Rydberg blockade on a 16-site patch of the square lattice, at detuning Δ = 2

16 atoms sit on a square grid of spacing 1 (dots are empty):
  .  1  2  3  .  .
  .  4  5  6  7  8
  9 10 11 12 13 14
  . 15 16  .  .  .
A radius of 1.2 blockades 22 pairs: 1–2, 1–4, 2–3, 2–5, 3–6, 4–5, 4–10, 5–6, 5–11, 6–7, 6–12, 7–8, 7–13, 8–14, 9–10, 10–11, 10–15, 11–12, 11–16, 12–13, 13–14, 15–16. No such pair may be doubly excited. In units of half the Rabi frequency, H = −Σ σˣᵢ − Δk on the allowed configurations, where k counts excited atoms and Δ = 2. Bound the lowest energy E₀.

Bounds, including those on Hψ/ψ, ⟨k⟩ and the cliques' levels, are rounded outwards (lower ones down, upper ones up). Widths come from the printed bounds.

Keeping the blockade only inside the cliques {1,2}, {3,6}, {4,5}, {7,13}, {8,14}, {9,10}, {11,12}, {15,16} enlarges the space, which can only lower the energy. Each clique is then a superatom whose drive grows as √size, with lowest level −(2 + √(4 + 4×2))/2 > −2.733, so E₀ ≥ −8×2.733 = −21.864.

Off-diagonal elements are ≤ 0, so E₀ ≥ min Hψ/ψ for any ψ > 0 (Barta). The N(k) configurations with k excitations leave at most F(k) atoms free to be excited. Take ψ = 1.36ᵏ. Then Hψ/ψ (last column) is lowest for an excited set that leaves the most free:
k | N | such a set | its free atoms | F | −k/1.36 − 2k − 1.36F ≥
0 | 1 | {} | {1…16} | 16 | −21.76
1 | 16 | {9} | {1…8,11…16} | 14 | −21.78
2 | 98 | {9,15} | {1…8,11,12,13,14} | 12 | −21.8
3 | 297 | {1,3,5} | {7,8,9,10,12…16} | 9 | −20.45
4 | 483 | {1,3,5,9} | {7,8,12…16} | 7 | −20.47
5 | 431 | {1,3,5,7,12} | {9,10,14,15,16} | 5 | −20.48
6 | 206 | {1,3,5,7,12,14} | {9,10,15,16} | 4 | −21.86
7 | 48 | {1,3,5,7,9,12,14} | {15,16} | 2 | −21.87
8 | 4 | {1,3,5,7,9,12,14,15} | {} | 0 | −21.89
So this ψ gives E₀ ≥ −21.89. From above, ψ = 2.4ᵏ weights the rows by N×5.76ᵏ, mostly k = 4 (2.1%), k = 5 (10.6%), k = 6 (29.2%), k = 7 (39.1%) and k = 8 (18.8%). The unrounded weights give ⟨k⟩ ≥ 6.613, so E₀ ≤ −(2 + 2/2.4)⟨k⟩ ≤ −18.73.

Now let ψ be any function of k. Barta gives E₀ ≥ −21.57 if every ratio r(k) = ψ(k+1)/ψ(k) has F(k)r(k) ≤ 21.57 − 2k − k/r(k−1). Rounding each down:
  r(0) = 21.57/16 → 1.348
  r(1) = (21.57 − 2 − 1/1.348)/14 → 1.344
  r(2) = (21.57 − 4 − 2/1.344)/12 → 1.34
  r(3) = (21.57 − 6 − 3/1.34)/9 → 1.481
  r(4) = (21.57 − 8 − 4/1.481)/7 → 1.552
  r(5) = (21.57 − 10 − 5/1.552)/5 → 1.669
  r(6) = (21.57 − 12 − 6/1.669)/4 → 1.493
  r(7) = (21.57 − 14 − 7/1.493)/2 → 1.44
and finally 21.57 − 16 − 8/1.44 ≈ 0.014 ≥ 0. This is a tridiagonal eigenproblem with squared off-diagonals (k+1)F(k) = 16, 28, 36, 36, 35, 30, 28, 16. Rayleigh's upper bound replaces F(k) by its mean (k+1)N(k+1)/N(k), giving 16, 2²×98/16 ≈ 24.5, 3²×297/98 ≈ 27.3, 4²×483/297 ≈ 26.0, 5²×431/483 ≈ 22.3, 6²×206/431 ≈ 17.2, 7²×48/206 ≈ 11.4, 8²×4/48 ≈ 5.33.

Barta's and Rayleigh's bounds, each optimized separately, with parameters counted after symmetry and widths relative to the 3.8033 that driving provably gains below −16:
  ψ(k), from the two tridiagonal eigenvalues (8 parameters): [−21.5653, −18.7866], 73%
  a factor per excited atom (16 parameters, 0.1 s): [−21.8565, −19.7823], 55%
  × a function of k (23 parameters, 0.1 s): [−21.0443, −19.7827], 33%
  × a factor per free atom (38 parameters, 0.8 s): [−19.9490, −19.8016], 3.9%
  × pair factors at distance 2 in the blockade graph (63 parameters, 3 s): [−19.8800, −19.8017], 2.1%
  eigenvector (all 1584 configurations): [−19.8034, −19.8033]

Eigenvectors also give E₀ ≥ −18.1578 at Δ = 1.75 and −21.4986 at 2.25. By concavity in Δ, the ground state's ⟨k⟩ lies between 4(19.8033 − 18.1578) = 6.582 and 4(21.4986 − 19.8033) = 6.7812.